Relaxation rate of a birth–death process with division

A count n = 0, 1, 2, … rises by one at rate b(n) = 16 + 0.5n (inflow + division) and falls by one at rate d(n) = 6 min(n, 1) + 3 max(n − 1, 0) (service + impatience). Bound the generator's gap Δ, with no cut-off on n.

Bounds are rounded outwards (lower ones down, upper ones up), and the constant B in Hardy's inequality is rounded up. Percentages come from the printed bounds.

For any observable f, the differences f(n+1) − f(n) decay under a tridiagonal matrix whose row n is −d(n), a(n) = b(n) + d(n+1), −b(n+1). Constants drop out, so its lowest level is Δ. A positive trial vector with successive ratios v(n) gives Chen's Barta-type bound Δ ≥ inf κ(n), κ = a(n) − d(n)/v(n−1) − b(n+1)v(n).
With v = 1, κ = 2.5 for n ≥ 1, and runs 5.5, 2.5, 2.5, 2.5, 2.5, 2.5, …. Its least value is at n = 1, so Δ ≥ 5/2.

From π(n+1)/π(n) = b(n)/d(n+1), the equilibrium π runs 0.018, 0.049, 0.089, 0.126, 0.147, 0.147, 0.130, 0.103, 0.074, 0.049, 0.031, 0.018, 0.0099, 0.0052, 0.0026, …, with median 5. Hardy's inequality gives Δ ≥ 1/(4B), where B is the largest product of a tail's probability and the resistance Σ1/(πb) between it and the median. From the unrounded π, the largest on each side are 0.2818 × 0.8310 for n ≤ 3 and 0.1919 × 1.274 for n ≥ 8. So Δ ≥ 1/(4 × 0.245) ≥ 1.02.

To force κ ≥ x, take p(n) = b(n+1)v(n) from the pivots p(n) = a(n) − x − b(n)d(n)/p(n−1):
n | b | d | a | p at x = 2.53, rounded down | at 2.54, up
0 | 16 | 0 | 22 | 19.47 | 19.46
1 | 16.5 | 6 | 25.5 | 17.885 | 17.873
2 | 17 | 9 | 29 | 17.915 | 17.9
3 | 17.5 | 12 | 32.5 | 18.247 | 18.229
4 | 18 | 15 | 36 | 18.673 | 18.649
5 | 18.5 | 18 | 39.5 | 19.136 | 19.104
6 | 19 | 21 | 43 | 19.619 | 19.575
7 | 19.5 | 24 | 46.5 | 20.115 | 20.052
8 | 20 | 27 | 50 | 20.624 | 20.531
9 | 20.5 | 30 | 53.5 | 21.15 | 21.006
10 | 21 | 33 | 57 | 21.704 | 21.47
11 | 21.5 | 36 | 60.5 | 22.308 | 21.91
12 | 22 | 39 | 64 | 23.008 | 22.3
13 | 22.5 | 42 | 67.5 | 23.897 | 22.584
14 | 23 | 45 | 71 | 25.159 | 22.632
15 | 23.5 | 48 | 74.5 | 27.135 | 22.12
16 | 24 | 51 | 78 | 30.362 | 20.126
17 | 24.5 | 54 | 81.5 | – | 13.225
18 | 25 | 57 | 85 | – | −25.29
As p(16) ≥ (6/5)b(17), continue with v = 6/5. Then κ(17 + j) − 2.53 ≥ 0.4j + 3.97 ≥ 0, so Δ ≥ 2.53. The pivot −25.29 shows that a finite block has a level at or below 2.54, so Δ ≤ 2.54.

The same two tests, with x optimized:
pivots kept | tail v | Δ ≥ | Δ ≤ | width over the best upper bound | seconds
4 | 1 | 2.499 | 7.31 | 190% | 0.02
7 | 1 | 2.499 | 4.15 | 65% | 0.02
11 | 51/50 | 2.521 | 2.86 | 13% | 0.02
14 | 51/50 | 2.5336 | 2.604 | 2.8% | 0.02
18 | 51/50 | 2.53635 | 2.5413 | 0.20% | 0.03
21 | 51/50 | 2.53651 | 2.53696 | 0.018% | 0.02
25 | 51/50 | 2.53653 | 2.53655 | <0.001% | 0.02

So 2.53653 ≤ Δ ≤ 2.53655, a width of under 0.001% of the upper bound. Hardy reaches 40% of that bound, and v = 1 reaches 99%. The test function n has ⟨b⟩/Var n ≈ 18.6/7.33, about 1.00 times that bound (uncertified).